Hydrogen in a hard sphere with a field gradient and a magnetic field

In atomic units and without spin, H = ½(p + A)² − 1/r + 0.007(2z² − x² − y²), with A = 0.1(−y, x, 0), in the continuum ball r < 6, with ψ = 0 at its wall. Enclose E, the lowest level with L_z = 0 and even parity in z. Levels are counted within that sector.

Bounds are rounded outwards (lower ones and floors down, upper ones up). Gaps come from the printed numbers.

Split off U = 0.007(2z² − x² − y²) + 0.005(x² + y²), which is at least −0.252 in the ball. The rest, including 0.1L_z, separates, and local energies bound its first levels:
level | orbital | at least | with U = −0.252
1 | 1s | −0.4993 | −0.7513
2 | 2s | 0.0127 | −0.2393
3 | 3d | 0.1803 | −0.0717
4 | 3s | 0.6317 | 0.3797

Try f = (6 − r)Y(0, 0), where Y(ℓ, m) are normalized spherical harmonics with Condon–Shortley signs.
  (2z² − x² − y²)Y(0, 0) = r²[(2√5/5)Y(2, 0)], and ⟨r²⟩ = 72/7.
  (x² + y²)Y(0, 0) = r²[(2/3)Y(0, 0) − (2√5/15)Y(2, 0)], and ⟨r²⟩ = 72/7.
With ⟨½p²⟩ = 5/36 and ⟨1/r⟩ = 5/12, E ≤ 5/36 − 5/12 + 6/175 ≤ −0.2434, and the variance is 0.09797. Temple's bound E ≥ ⟨H⟩ − variance/(ρ − ⟨H⟩) needs a floor ρ under level 2 but above ⟨H⟩, and −0.2393 is one.

To raise it, replace U by sU − 0.252(1 − s), so that every level rises with s. A floor ρ for one level then stays valid at larger s. There, each negative root of (H − ρ)v = μ(H − ρ)²v in a basis gives a floor ρ + 1/μ for one of the levels below (Lehmann). With 56 polynomials, and each s chosen beforehand from their Ritz values:
s | floor used | new floors, from level 1 | seconds, given the matrices
1 | 0.3797 for level 4 | −0.4904, 0.0368, 0.2767 | 0.003
With ρ = 0.0368 as the floor for level 2, the single function f gives about −0.24349 − 0.09797/0.2803, so E ≥ −0.60. Three orthogonal functions, each normalized, do better:
function | row of H | row of H² | coefficient
(6 − r)Y(0, 0) | −0.243, 0.059, 0 | 0.1573, 0.0204, 0.0253 | 15
r²(6 − r)Y(2, 0) | 0.059, 0.367, 0.284 | 0.0204, 0.2943, 0.7368 | −3
r²(6 − r)(r − 21/5)Y(2, 0) | 0, 0.284, 1.137 | 0.0253, 0.7368, 2.8012 | 1
That mixture has ⟨H⟩ ≈ −57.249/235 ≈ −0.244, ⟨H²⟩ ≈ 35.3446/235 ≈ 0.1504 and variance 0.0909, so −0.57 ≤ E ≤ −0.24.

Lehmann's lower bound is Temple's for the best mixture. Here it and Ritz's upper bound use polynomials in r, x, y and z that vanish at the wall, and Δ ≈ 0.527 is the distance to level 2.
degree | functions | Lehmann from −0.2393 | Lehmann from 0.0368 | Ritz | gap/Δ | seconds, given the matrices
1 | 1 | −24 | −0.60 | −0.24 | 0.68 | 0.003
2 | 2 | −1.25 | −0.59 | −0.38 | 0.40 | 0.003
3 | 4 | −0.88 | −0.555 | −0.461 | 0.18 | 0.003
4 | 6 | −0.62 | −0.520 | −0.485 | 0.066 | 0.003
5 | 9 | −0.506 | −0.4970 | −0.4899 | 0.013 | 0.003
7 | 16 | −0.490456 | −0.490415 | −0.490381 | 6.5e-5 | 0.003
9 | 25 | −0.49038280 | −0.490382718 | −0.490382650 | 1.3e-7 | 0.003

The best function has ⟨2z² − x² − y²⟩ ≈ −0.188 (f has 0) and ⟨x² + y²⟩ ≈ 1.92 (f has 6.86), and its largest weights are 0.99933 on Y(0, 0), 6.6e-4 on Y(2, 0) and 1.2e-6 on Y(4, 0) (uncertified).

Scaling the applied fields:
factor | steps in s | level 2's floor before | after | lower | upper
0.1 | 0 | −0.0125 | −0.0125 | −0.499192 | −0.499191
0.3 | 1 | −0.0629 | 0.0135 | −0.498493 | −0.498492
0.7 | 1 | −0.1637 | −0.0048 | −0.494940 | −0.494939
1 | 1 | −0.2393 | 0.0368 | −0.490383 | −0.490382
1.3 | 2 | −0.3149 | 0.0602 | −0.484260 | −0.484259